Low levels of a three-quarter-power potential for bottom–charm mesons, bounded by tangent power laws

In the continuum in three dimensions, H = −0.4∇² + V(r), in GeV and GeV⁻¹, for a reduced mass of 1.25, with V(r) = −0.6/r^(3/4) + 0.3r^(3/4). A level (n,ℓ) has n radial nodes and angular momentum ℓ. Bound (0,0), (0,1), (1,0), (0,2), (2,0), (1,2), (0,4), (2,1) and (3,0), with errors relative to each level's kinetic energy.

Bounds are rounded outwards (lower ones down, upper ones up). Errors and gaps come from the printed numbers.

Here V′ = 0.225(2 + r^(3/2))/r^(7/4) is positive, and V″ = −0.05625(14 + r^(3/2))/r^(11/4). If V is a convex function of h(r), each tangent c + a h lies below V and bounds every level from below, by min–max. Concavity gives upper bounds. Any contact radius t is valid. The tables round the best t, and give the tangent's a and c, the level in the potential a h, and the bound that results. Errors are measured from the middle of the node count's intervals, in the last table.

For h = −1/r, rV″ + 2V′ = 0.05625(2 + 7r^(3/2))/r^(7/4) is positive, so V is convex in h. Then a = 0.45t^(1/4) + 0.225t^(7/4) and c = 0.525t^(3/4) − 0.15/t^(3/4). The Coulomb levels give E ≥ c − 0.625a²/N², with N = n + ℓ + 1. This is best where t³V′ = 0.225t^(5/4) (2 + t^(3/2)) equals 0.8N².
level | N | t | a | c | level of a h | lower | error
(0,0) | 1 | 1.1 | 0.72669 | 0.4243 | −0.3300 | 0.094 | 31%
(0,1) | 2 | 2.2 | 1.4422 | 0.8653 | −0.3250 | 0.540 | 22%
(1,0) | 2 | 2.2 | 1.4422 | 0.8653 | −0.3250 | 0.540 | 58%
(0,2) | 3 | 3.2 | 2.3245 | 1.1934 | −0.3752 | 0.818 | 17%
(2,0) | 3 | 3.2 | 2.3245 | 1.1934 | −0.3752 | 0.818 | 69%
(1,2) | 4 | 4 | 3.182 | 1.4319 | −0.3955 | 1.036 | 38%
(0,4) | 5 | 4.8 | 4.1684 | 1.6563 | −0.4344 | 1.221 | 11%
(2,1) | 4 | 4 | 3.182 | 1.4319 | −0.3955 | 1.036 | 58%
(3,0) | 4 | 4 | 3.182 | 1.4319 | −0.3955 | 1.036 | 75%

For h = r², rV″ − V′ = −0.05625(22 + 5r^(3/2))/r^(7/4) is negative, so V is concave in h. Then a = 0.1125(2 + t^(3/2))/t^(11/4) and c = 0.1875t^(3/4) − 0.825/t^(3/4). The oscillator gives E ≤ c + M√(0.4a), with M = 4n + 2ℓ + 3. This is best where t³V′ = 0.225t^(5/4) (2 + t^(3/2)) equals 0.2M².
level | M | t | a | c | level of a h | upper | error
(0,0) | 3 | 1.68 | 0.11284 | −0.2824 | 0.6374 | 0.355 | 43%
(0,1) | 5 | 2.7 | 0.04716 | 0.0033 | 0.6867 | 0.690 | 21%
(1,0) | 7 | 3.6 | 0.02933 | 0.1744 | 0.7582 | 0.933 | 43%
(0,2) | 7 | 3.6 | 0.02933 | 0.1744 | 0.7582 | 0.933 | 13%
(2,0) | 11 | 5.2 | 0.016743 | 0.4061 | 0.9002 | 1.307 | 40%
(1,2) | 11 | 5.2 | 0.016743 | 0.4061 | 0.9002 | 1.307 | 23%
(0,4) | 11 | 5.2 | 0.016743 | 0.4061 | 0.9002 | 1.307 | 7.7%
(2,1) | 13 | 5.9 | 0.013942 | 0.4919 | 0.9708 | 1.463 | 32%
(3,0) | 15 | 6.6 | 0.011889 | 0.5717 | 1.0344 | 1.607 | 38%

For h = r, V″ = −0.05625(14 + r^(3/2))/r^(11/4) is negative, so V is concave in h. Then a = 0.225(2 + t^(3/2))/t^(7/4) and c = 0.075t^(3/4) − 1.05/t^(3/4). By scaling, E ≤ c + 0.4ε(2.5a)^(2/3), where ε is a node-count bound for −∇² + r.
level | ε | t | a | c | level of a h | upper | error
(0,0) | 2.3382 | 1.54 | 0.41335 | −0.6559 | 0.9560 | 0.301 | 28%
(0,1) | 3.3613 | 2.6 | 0.26172 | −0.3592 | 1.0133 | 0.655 | 11%
(1,0) | 4.088 | 3.3 | 0.22263 | −0.2452 | 1.1064 | 0.862 | 25%
(0,2) | 4.2482 | 3.5 | 0.214745 | −0.2184 | 1.1225 | 0.905 | 6.0%
(2,0) | 5.5206 | 4.8 | 0.18092 | −0.0806 | 1.3012 | 1.221 | 21%
(1,2) | 5.6298 | 4.9 | 0.17911 | −0.0718 | 1.3180 | 1.247 | 9.9%
(0,4) | 5.7945 | 5.1 | 0.17572 | −0.0549 | 1.3394 | 1.285 | 2.8%
(2,1) | 6.2077 | 5.5 | 0.16970 | −0.0230 | 1.4020 | 1.379 | 14%
(3,0) | 6.7868 | 6.1 | 0.16218 | 0.0206 | 1.4871 | 1.508 | 18%

A validated node count gives the true levels. They are shown with the gap between the best bounds above, the uncertified kinetic energy and mean radius, and the local power 1 + rV″/V′ there:
level | E between | envelope gap | ⟨T⟩ | ⟨r⟩ | power
(0,0) | 0.2041 and 0.2042 | 59% | 0.352 | 1.49 | −0.04
(0,1) | 0.6173 and 0.6174 | 33% | 0.348 | 2.55 | 0.26
(1,0) | 0.7640 and 0.7641 | 83% | 0.389 | 3.22 | 0.36
(0,2) | 0.8821 and 0.8822 | 23% | 0.378 | 3.47 | 0.40
(2,0) | 1.1265 and 1.1266 | 90% | 0.448 | 4.70 | 0.50
(1,2) | 1.2031 and 1.2032 | 48% | 0.443 | 4.89 | 0.52
(0,4) | 1.2723 and 1.2724 | 14% | 0.448 | 5.08 | 0.53
(2,1) | 1.3116 and 1.3117 | 72% | 0.474 | 5.47 | 0.55
(3,0) | 1.4151 and 1.4152 | 93% | 0.505 | 6.03 | 0.57

Of the eight steps between these levels in order of energy, the envelopes prove (0,0) < (0,1). Convexity in −1/r itself (Baumgartner–Grosse–Martin) puts (1,0) above (0,1), (2,1) above (1,2) and (3,0) above (2,1), in fact by 0.15, 0.11 and 0.10. Concavity in r² puts (1,0) below (0,2), (2,0) below (1,2) and (1,2) below (0,4), in fact by 0.12, 0.077 and 0.069.